Diffusion coefficient of a lattice gas whose particles have two internal states

Each site of an infinite chain is empty (0) or holds one particle, in state X or Y. Strings of adjacent sites change at these rates:
X0 ⇌ 0X: 2 both ways
XY ⇌ YX: 2 both ways
X ⇌ Y: 1 forward, 3 back
In equilibrium the sites are independent, and 0, X, Y have probabilities 1/3, 1/2, 1/6. Particles are conserved, so there is no gap: if nothing else is conserved, hydrodynamics predicts that a wave of small wave number k relaxes at the rate Dk². Bound the Green–Kubo coefficient D.

Bounds are rounded outwards (lower ones down, upper ones up). Percentages come from the printed bounds, and the one after “at least” is rounded down.

The density is 2/3, and the particle number's variance per site is χ = 2/9. By the Varadhan–Spohn formula, Dχ is the infimum of ΣPc(d + δG)². The sum is over the forward moves, of probability P, rate c and particle displacement d, and δG is the change in any weighted count G of local patterns. G = 0 gives Dχ ≤ (1/6)(2) = 1/3, so D ≤ 3/2.

Upper bounds. Let N count a pattern, with * for any site. Scaling one count optimally removes b²/A, where b = ΣPc·d·δG and A = ΣPc·δG². For G = N(XY) − N(YX), the flux Pc splits by (d, δG), apart from (0, 0), as (0, −2): 1/54, (0, −1): 5/27, (0, 1): 1/9, (1, 0): 25/108, (1, 1): 5/54, (1, 2): 1/108. The distinct gains from a pattern of up to 3 sites that contains no 0, alone or less its mirror image:
G | b | A | D ≤
N(XY) | 1/18 | 7/18 | 1.465
N(XXY) | 1/36 | 2/9 | 1.485
N(XYY) | 1/108 | 10/81 | 1.497
N(XY) − N(YX) | 1/9 | 1/2 | 1.389
N(XXY) − N(YXX) | 1/18 | 23/72 | 1.457
N(XYY) − N(YYX) | 1/54 | 71/648 | 1.486
Together, N(XY) − N(YX) and N(X*Y) − N(Y*X) have A = [[9,−3], [−3,10]]/18 and b = (1/9, 0). The weights −A⁻¹b = (−20/81, −2/27) remove b·A⁻¹b, and give D ≤ 1.377.

Lower bounds. Take other reversible rates a, of either sign, on the same moves, such that forward minus backward rates in a window equal h(window less its last site) − h(window less its first). Then ΣPa·δG = 0 for every G, and Cauchy–Schwarz gives Dχ ≥ (ΣPad)²/Σ(Pa²/c).
With each rule padded to 2 sites (an odd extra site goes on the right), take a = 1 for X0→0X, 1 for XY→YX, and otherwise 0. Then h = [X], where brackets test a pattern. So Dχ ≥ (1/6)²/(1/8), and D ≥ 1.
With each rule padded to 3 sites (an odd extra site goes on the right), take a = 5 for X00→0X0, 5 for X0X→0XX, 5 for X0Y→0XY, 1 for XY0→YX0, 1 for XYX→YXX, 1 for XYY→YXY, 1 for 0XX→0YX, 1 for 0XY→0YY, −1 for XX0→XY0, −1 for YX0→YY0, and otherwise 0. Then h = 5[X*] − [XX] − [XY] + 3[YX] + 3[YY]. So Dχ ≥ (5/6)²/(169/72), and D ≥ 225/169.

Optimizing over all patterns, or all such rates, within a window:
sites | independent choices of a | D ≥ | D ≤ | seconds
2 | 1 | 1.000 | 1.389 | <0.01
3 | 3 | 1.333 | 1.3758 | 0.01
4 | 10 | 1.348 | 1.3742 | 0.06
5 | 28 | 1.3695 | 1.3741 | 0.6
6 | 87 | 1.3714 | – | 0.6

So 1.3714 ≤ D ≤ 1.3741, a width of 0.20% of the upper bound. The uncorrelated estimate G = 0 is too high by at least 9.1%. With the same rates at other densities (a on 5 sites, G on 4):
density | bound from G = 0 | D ≥ | D ≤
2/11 | 1.500 | 1.469 | 1.470
2/5 | 1.500 | 1.427 | 1.430
6/7 | 1.500 | 1.321 | 1.330
18/19 | 1.500 | 1.296 | 1.307